Low levels of a potential that changes its power in two dimensions, bounded by tangent power laws

In the continuum in two dimensions, H = −∇² + V(r) (ħ = 1, mass ½), with V(r) = 0.5r arctan(r). A level (n,ℓ) has n radial nodes and angular momentum ℓ. Bound (0,0), (0,1), (1,0), (0,2), (1,1), (0,3), (1,2), (0,4) and (2,1), with errors relative to each level's kinetic energy.

Bounds are rounded outwards (lower ones down, upper ones up). Errors and gaps come from the printed numbers.

Here V′ = 0.5(arctan(r) + r/(1 + r²)) is positive, and V″ = 1/(1 + r²)². If V is a convex function of h(r), each tangent c + a h lies below V and bounds every level from below, by min–max. Concavity gives upper bounds. Any contact radius t is valid. The tables round the best t, and give the tangent's a and c, the level in the potential a h, and the bound that results. Errors are measured from the middle of the node count's intervals, in the last table.

For h = −1/r, rV″ + 2V′ = arctan(r) + r(2 + r²)/(1 + r²)² is positive, so V is convex in h. Then a = 0.5t²(arctan(t) + t/(1 + t²)) and c = t arctan(t) + 0.5t²/(1 + t²). The Coulomb levels give E ≥ c − 0.25a²/N², with N = n + ℓ + 0.5. This is best where t³V′ = 0.5t³(arctan(t) + t/(1 + t²)) equals 2N².
level | N | t | a | c | level of a h | lower | error
(0,0) | 0.5 | 0.93 | 0.5396 | 0.9286 | −0.2912 | 0.637 | 99.7%
(0,1) | 1.5 | 1.82 | 2.4684 | 2.3285 | −0.6770 | 1.651 | 43%
(1,0) | 1.5 | 1.82 | 2.468 | 2.328 | −0.677 | 1.65 | 101%
(0,2) | 2.5 | 2.5 | 4.7972 | 3.407 | −0.921 | 2.48 | 28%
(1,1) | 2.5 | 2.5 | 4.7972 | 3.407 | −0.921 | 2.48 | 70%
(0,3) | 3.5 | 3.2 | 7.949 | 4.513 | −1.290 | 3.22 | 20%
(1,2) | 3.5 | 3.2 | 7.949 | 4.513 | −1.290 | 3.22 | 53%
(0,4) | 4.5 | 3.7 | 10.669 | 5.301 | −1.405 | 3.89 | 16%
(2,1) | 3.5 | 3.2 | 7.949 | 4.513 | −1.290 | 3.22 | 79%

For h = r², rV″ − V′ = −0.5 arctan(r) + 0.5r/(1 + r²) − r³/(1 + r²)² is negative, so V is concave in h. Then a = 0.25(arctan(t)/t + 1/(1 + t²)) and c = 0.25t(arctan(t) − t/(1 + t²)). The oscillator gives E ≤ c + M√a, with M = 4n + 2ℓ + 2. This is best where t³V′ = 0.5t³(arctan(t) + t/(1 + t²)) equals 0.5M².
level | M | t | a | c | level of a h | upper | error
(0,0) | 2 | 1.41 | 0.25280 | 0.1699 | 1.0056 | 1.176 | 19%
(0,1) | 4 | 2.2 | 0.1728274 | 0.422101 | 1.662901 | 2.086 | 12%
(1,0) | 6 | 2.9 | 0.1334 | 0.675 | 2.191 | 2.87 | 19%
(0,2) | 6 | 2.9 | 0.13336 | 0.6747 | 2.1911 | 2.866 | 8.4%
(1,1) | 8 | 3.5 | 0.1112 | 0.900 | 2.668 | 3.57 | 17%
(0,3) | 8 | 3.5 | 0.11119 | 0.8998 | 2.6676 | 3.568 | 6.5%
(1,2) | 10 | 4 | 0.09757 | 1.091 | 3.124 | 4.22 | 15%
(0,4) | 10 | 4 | 0.097569 | 1.0905 | 3.1236 | 4.215 | 5.3%
(2,1) | 12 | 4.5 | 0.086883 | 1.28291 | 3.53711 | 4.83 | 19%

For h = r, V″ = 1/(1 + r²)² is positive, so V is convex in h. Then a = 0.5(arctan(t) + t/(1 + t²)) and c = −0.5t²/(1 + t²). By scaling, E ≥ c + ε a^(2/3), where ε is a node-count bound for −∇² + r.
level | ε | t | a | c | level of a h | lower | error
(0,0) | 1.7372 | 1.3 | 0.69919 | −0.3141 | 1.3685 | 1.054 | 8.2%
(0,1) | 2.872 | 2.1 | 0.75727 | −0.4076 | 2.3861 | 1.978 | 1.8%
(1,0) | 3.6702 | 2.7 | 0.77089 | −0.4397 | 3.0857 | 2.646 | 3.4%
(0,2) | 3.8175 | 2.8 | 0.772257 | −0.44344 | 3.21332 | 2.7698 | 0.58%
(1,1) | 4.493 | 3.3 | 0.77705 | −0.4579 | 3.7975 | 3.339 | 1.5%
(0,3) | 4.6581 | 3.4 | 0.777723 | −0.46019 | 3.93936 | 3.4791 | 0.26%
(1,2) | 5.2629 | 3.8 | 0.77979 | −0.4676 | 4.4587 | 3.991 | 0.69%
(0,4) | 5.429 | 3.9 | 0.780193 | −0.46915 | 4.60102 | 4.1318 | 0.13%
(2,1) | 5.8671 | 4.2 | 0.78119 | −0.4732 | 4.9765 | 4.503 | 1.1%

A validated node count gives the true levels. They are shown with the gap between the best bounds above, the uncertified kinetic energy and mean radius, and the local power 1 + rV″/V′ there:
level | E between | envelope gap | ⟨T⟩ | ⟨r⟩ | power
(0,0) | 1.0915 and 1.0916 | 27% | 0.456 | 1.31 | 1.25
(0,1) | 1.9922 and 1.9923 | 14% | 0.791 | 2.11 | 1.09
(1,0) | 2.6803 and 2.6804 | 22% | 1.02 | 2.68 | 1.05
(0,2) | 2.77603 and 2.77604 | 9.0% | 1.07 | 2.78 | 1.05
(1,1) | 3.3577 and 3.3578 | 18% | 1.26 | 3.27 | 1.03
(0,3) | 3.48249 and 3.48250 | 6.8% | 1.31 | 3.38 | 1.03
(1,2) | 4.0011 and 4.0012 | 15% | 1.48 | 3.82 | 1.02
(0,4) | 4.13385 and 4.13386 | 5.4% | 1.53 | 3.93 | 1.02
(2,1) | 4.5207 and 4.5208 | 20% | 1.65 | 4.25 | 1.01

Of the eight steps between these levels in order of energy, the envelopes prove (0,0) < (0,1), (0,1) < (1,0), (0,2) < (1,1), (0,3) < (1,2) and (0,4) < (2,1).